Barta and Temple with polynomials for a linear potential in a ball

(a) A particle in the unit ball, with ψ = 0 on the boundary, has H = −∇² + V with V = 2r (ħ²/2m = 1). E₀ is its lowest energy with angular momentum ℓ = 1. Enclose E₀.
(b) As in (a), with V = 4r.
(c) As in (a), with V = 12r.

Bounds are rounded outwards (lower ones down, upper ones up), the second level without V is rounded down, and energy variances are rounded up. Gaps and percentages come from the rounded numbers as printed.

(a) Writing ψ = rYf(r), with Y a spherical harmonic, makes f a radial function in 5 dimensions, with ∇²f = f″ + 4f′/r and weight r⁴.

If f > 0 inside, Barta's inequality gives E₀ ≥ inf U, where U = Hf/f.

For f = (1 − r)(1 − r/2) = 1 − 3r/2 + r²/2, Hf = 6/r − 5 + 2r − 3r² + r³, and
  r(2 − r)(1 − r)(U − 19) = 12 − 48r + 61r² − 25r³ + 2r⁴ = (r − 3/5)²[(1 − r)(103/5 − 2r) + 4997/400] + (27/400)(r − 17/15)² ≥ 0
so E₀ ≥ 19.

For f = (1 − r)(1 − r²/2) = 1 − r − r²/2 + r³/2, Hf = 4/r + 5 − 7r − 2r² − r³ + r⁴, and
  r(2 − r²)(U − 101/5) = 8 − 112r/5 + 4r² + 101r³/5 − 2r⁴ = r(r − 1/2)²(91/5 − 2r) + (227/10)(r − 539/908)² + 39/36320 ≥ 0
so E₀ ≥ 101/5 = 20.2.

Without V the second level of this sector is j² > 59, with j the second zero of the Bessel function of order 3/2. As
  V = 2r ≥ 0
H's second level is E₁ ≥ 59 = ρ. If E₁ ≥ ρ, then (H − E₀)(H − ρ) ≥ 0, so a state of mean energy η < ρ and variance σ² gives Temple's bounds η − σ²/(ρ − η) ≤ E₀ ≤ η.

For f = 1 − 7r²/3 + 4r³/3, (H − 21)f = 7/3 − 22r + 49r² − 98r³/3 + 8r⁴/3. Averaging over the normalized measure, ⟨rⁿ⟩ = 5/(n + 5). Then
  ‖f‖² = ⟨1 − 14r²/3 + 8r³/3 + 49r⁴/9 − 56r⁵/9 + 16r⁶/9⟩ = 1 − 10/3 + 5/3 + 245/81 − 28/9 + 80/99 = 49/891
  (f, (H − 21)f) = ⟨7/3 − 22r + 392r²/9 + 196r³/9 − 141r⁴ + 1274r⁵/9 − 448r⁶/9 + 32r⁷/9⟩ = 7/3 − 55/3 + 280/9 + 245/18 − 235/3 + 637/9 − 2240/99 + 40/27 = 13/594
  ‖(H − 21)f‖² = ⟨49/9 − 308r/3 + 2138r²/3 − 20776r³/9 + 34657r⁴/9 − 9956r⁵/3 + 11956r⁶/9 − 1568r⁷/9 + 64r⁸/9⟩ = 49/9 − 770/9 + 10690/21 − 12985/9 + 173285/81 − 4978/3 + 59780/99 − 1960/27 + 320/117 = 10315/81081
so η = 21 + (13/594)/(49/891) = 2097/98 and σ² = (10315/81081)/(49/891) − (39/98)² < 2.16. Thus E₀ ≥ 2097/98 − 2.16/(59 − 2097/98) > 21.340.

So 21.340 ≤ E₀ ≤ 21.398, a gap of 0.29% of the kinetic energy (20.2). Numerically (uncertified) E₀ ≈ 21.3716. On the same scale the lower bounds 19.000, 20.200 and 21.340 miss it by 12%, 5.8% and 0.16%, and the upper by 0.13%.

(b) For f = (1 − r)(1 − r/2) = 1 − 3r/2 + r²/2, Hf = 6/r − 5 + 4r − 6r² + 2r³, and
  r(2 − r)(1 − r)(U − 101/5) = 12 − 252r/5 + 343r²/5 − 161r³/5 + 4r⁴ = (r − 3/5)²[(1 − r)(117/5 − 4r) + 2477/400] + (75/16)(r − 67/125)² ≥ 0
so E₀ ≥ 101/5 = 20.2.

For f = (1 − r)(1 − r²/2) = 1 − r − r²/2 + r³/2, Hf = 4/r + 5 − 5r − 4r² − 2r³ + 2r⁴, and
  r(2 − r²)(U − 64/3) = 8 − 74r/3 + 8r² + 64r³/3 − 4r⁴ = (r − 1/2)²[r(52/3 − 4r) + 5] + (64/3)(r − 9/16)² ≥ 0
so E₀ ≥ 64/3 > 21.333.

As
  V = 4r ≥ 0
H's second level is E₁ ≥ 59 = ρ.

For f = 1 − r − r²/2 + r³/2, (H − 23)f = 4/r − 18 + 18r + 15r²/2 − 27r³/2 + 2r⁴. Averaging over the normalized measure, ⟨rⁿ⟩ = 5/(n + 5). Then
  ‖f‖² = ⟨1 − 2r + 2r³ − 3r⁴/4 − r⁵/2 + r⁶/4⟩ = 1 − 5/3 + 5/4 − 5/12 − 1/4 + 5/44 = 1/33
  (f, (H − 23)f) = ⟨4/r − 22 + 34r + r²/2 − 39r³ + 83r⁴/4 + 17r⁵/2 − 31r⁶/4 + r⁷⟩ = 5 − 22 + 85/3 + 5/14 − 195/8 + 415/36 + 17/4 − 155/44 + 5/12 = −71/5544
  ‖(H − 23)f‖² = ⟨16/r² − 144/r + 468 − 588r − 54r² + 772r³ − 2007r⁴/4 − 261r⁵/2 + 849r⁶/4 − 54r⁷ + 4r⁸⟩ = 80/3 − 180 + 468 − 490 − 270/7 + 965/2 − 1115/4 − 261/4 + 4245/44 − 45/2 + 20/13 = 1333/12012
so η = 23 + (−71/5544)/(1/33) = 3793/168 and σ² = (1333/12012)/(1/33) − (71/168)² < 3.49. Thus E₀ ≥ 3793/168 − 3.49/(59 − 3793/168) > 22.481.

So 22.481 ≤ E₀ ≤ 22.578, a gap of 0.48% of the kinetic energy (20.2). Numerically (uncertified) E₀ ≈ 22.5475. On the same scale the lower bounds 20.200, 21.333 and 22.481 miss it by 12%, 6.0% and 0.33%, and the upper by 0.15%.

(c) For f = (1 − r)(1 − 2r/3) = 1 − 5r/3 + 2r²/3, Hf = 20/(3r) − 20/3 + 12r − 20r² + 8r³, and
  r(3 − 2r)(U − 77/3) = 20 − 77r + 262r²/3 − 24r³ = (r − 7/12)²(933/16 − 24r) + (49/48)(r − 11/28)² ≥ 0
so E₀ ≥ 77/3 > 25.666.

As
  V = 12r ≥ 0
H's second level is E₁ ≥ 59 = ρ.

For f = 1 − r − r²/2 + r³/2, (H − 27)f = 4/r − 22 + 30r + 3r²/2 − 39r³/2 + 6r⁴. Averaging over the normalized measure, ⟨rⁿ⟩ = 5/(n + 5). Then
  ‖f‖² = ⟨1 − 2r + 2r³ − 3r⁴/4 − r⁵/2 + r⁶/4⟩ = 1 − 5/3 + 5/4 − 5/12 − 1/4 + 5/44 = 1/33
  (f, (H − 27)f) = ⟨4/r − 26 + 50r − 31r²/2 − 47r³ + 159r⁴/4 + 9r⁵/2 − 51r⁶/4 + 3r⁷⟩ = 5 − 26 + 125/3 − 155/14 − 235/8 + 265/12 + 9/4 − 255/44 + 5/4 = 5/616
  ‖(H − 27)f‖² = ⟨16/r² − 176/r + 724 − 1308r + 678r² + 996r³ − 5727r⁴/4 + 603r⁵/2 + 1593r⁶/4 − 234r⁷ + 36r⁸⟩ = 80/3 − 220 + 724 − 1090 + 3390/7 + 1245/2 − 9545/12 + 603/4 + 7965/44 − 195/2 + 180/13 = 619/4004
so η = 27 + (5/616)/(1/33) = 1527/56 and σ² = (619/4004)/(1/33) − (15/56)² < 5.03. Thus E₀ ≥ 1527/56 − 5.03/(59 − 1527/56) > 27.109.

So 27.109 ≤ E₀ ≤ 27.268, a gap of 0.78% of the kinetic energy (20.3). Numerically (uncertified) E₀ ≈ 27.2008. On the same scale the lower bounds 25.666 and 27.109 miss it by 7.6% and 0.45%, and the upper by 0.33%.